He⁺ in a magic-angle cone with a Robin wall: local-energy bounds

In atomic units, H = −½∇² − 2/r acts in the 3D continuum region r < 2, cos θ > 1/√3, with ∂ψ/∂r = −ψ at r = 2 and ψ = 0 on the cone. Bound E, the lowest level with the angular factor 3cos²θ − 1, from both sides. Levels are counted within that sector.

Bounds are rounded outwards (lower ones down, upper ones up). Gaps come from the printed numbers.

The angular factor is an eigenfunction of the angular Laplacian with eigenvalue −6. Put r = 2x and write the radial function as r² f(x). On 0 < x < 1,
  Hf = [−x f″ − 6f′ − 8f]/(8x).
The boundary condition is f′(1) = −4f(1). If f > 0 inside, E lies between the extremes of the local energy e = Hf/f (Barta). For e to stay finite, f needs f′(0) = −(4/3)f(0) (the cusp).

Degree 2 allows:
  f = 9 − 12x + 4x²,
  f′ = −12 + 8x,
  f″ = 8,
  8x·Hf = 40x − 32x²,
  e = (5 − 4x)/(9 − 12x + 4x²).
Expand both polynomials in x^j(1 − x)^(2 − j):
j | numerator | denominator | ratio
0 | 5 | 9 | 0.556
1 | 6 | 6 | 1.000
2 | 1 | 1 | 1.000
The denominators are positive, so f has no other zero and e is a weighted mean of the ratios. Rows 0 and 1, rounded outwards, prove 0.555 ≤ E ≤ 1.000.

Degree 7 does better:
  f = 1959 − 2612x + 485x² + 621x³ − 231x⁴ − 61x⁵ + 43x⁶ − 6x⁷,
  f′ = −2612 + 970x + 1863x² − 924x³ − 305x⁴ + 258x⁵ − 42x⁶,
  f″ = 970 + 3726x − 2772x² − 1220x³ + 1290x⁴ − 252x⁵,
  8x·Hf = 14106x − 18784x² + 3348x³ + 4898x⁴ − 2350x⁵ + 160x⁶ + 48x⁷,
  e = (7053 − 9392x + 1674x² + 2449x³ − 1175x⁴ + 80x⁵ + 24x⁶)/(7836 − 10448x + 1940x² + 2484x³ − 924x⁴ − 244x⁵ + 172x⁶ − 24x⁷).
Expand both polynomials in x^j(1 − x)^(7 − j):
j | numerator | denominator | ratio
0 | 7053 | 7836 | 0.900077
1 | 39979 | 44404 | 0.900347
2 | 93435 | 103808 | 0.900075
3 | 116794 | 129724 | 0.900327
4 | 84376 | 93712 | 0.900376
5 | 35222 | 39124 | 0.900266
6 | 7844 | 8712 | 0.900367
7 | 713 | 792 | 0.900253
Rows 2 and 4 prove 0.900075 ≤ E ≤ 0.900376.

The next level in the sector is Δ ≈ 4.42 higher. Polynomials fitted to flatten e about a numerical solution's energy, checked exactly, give:
degree | lower | upper | gap/Δ | seconds
4 | 0.892 | 0.911 | 0.0043 | 0.006
6 | 0.90014 | 0.90047 | 7.5e-5 | 0.01
8 | 0.9002996 | 0.9003018 | 5.0e-7 | 0.01

At E ≈ 0.9003 the eigenfunction's series begins 1 − 1.33x + 0.247x² + 0.318x³ − 0.120x⁴ − 0.0265x⁵, and f/1959 begins 1 − 1.33x + 0.248x² + 0.317x³ − 0.118x⁴ − 0.0311x⁵. The printed f of degree 7 has ⟨r⟩ ≈ 1.543, against 1.543 for the eigenfunction (both uncertified). Its bounds are 6.8e-5 Δ apart, while its mean energy agrees with E to 1e-8 Δ.

Local-energy bounds on the same level with ∂ψ/∂r = −σψ at r = 2:
σ | lower | upper
0 | 0.1413 | 0.1414
0.5 | 0.5741 | 0.5742
5 | 1.8929 | 1.8930
∞ (ψ = 0) | 2.4854 | 2.4855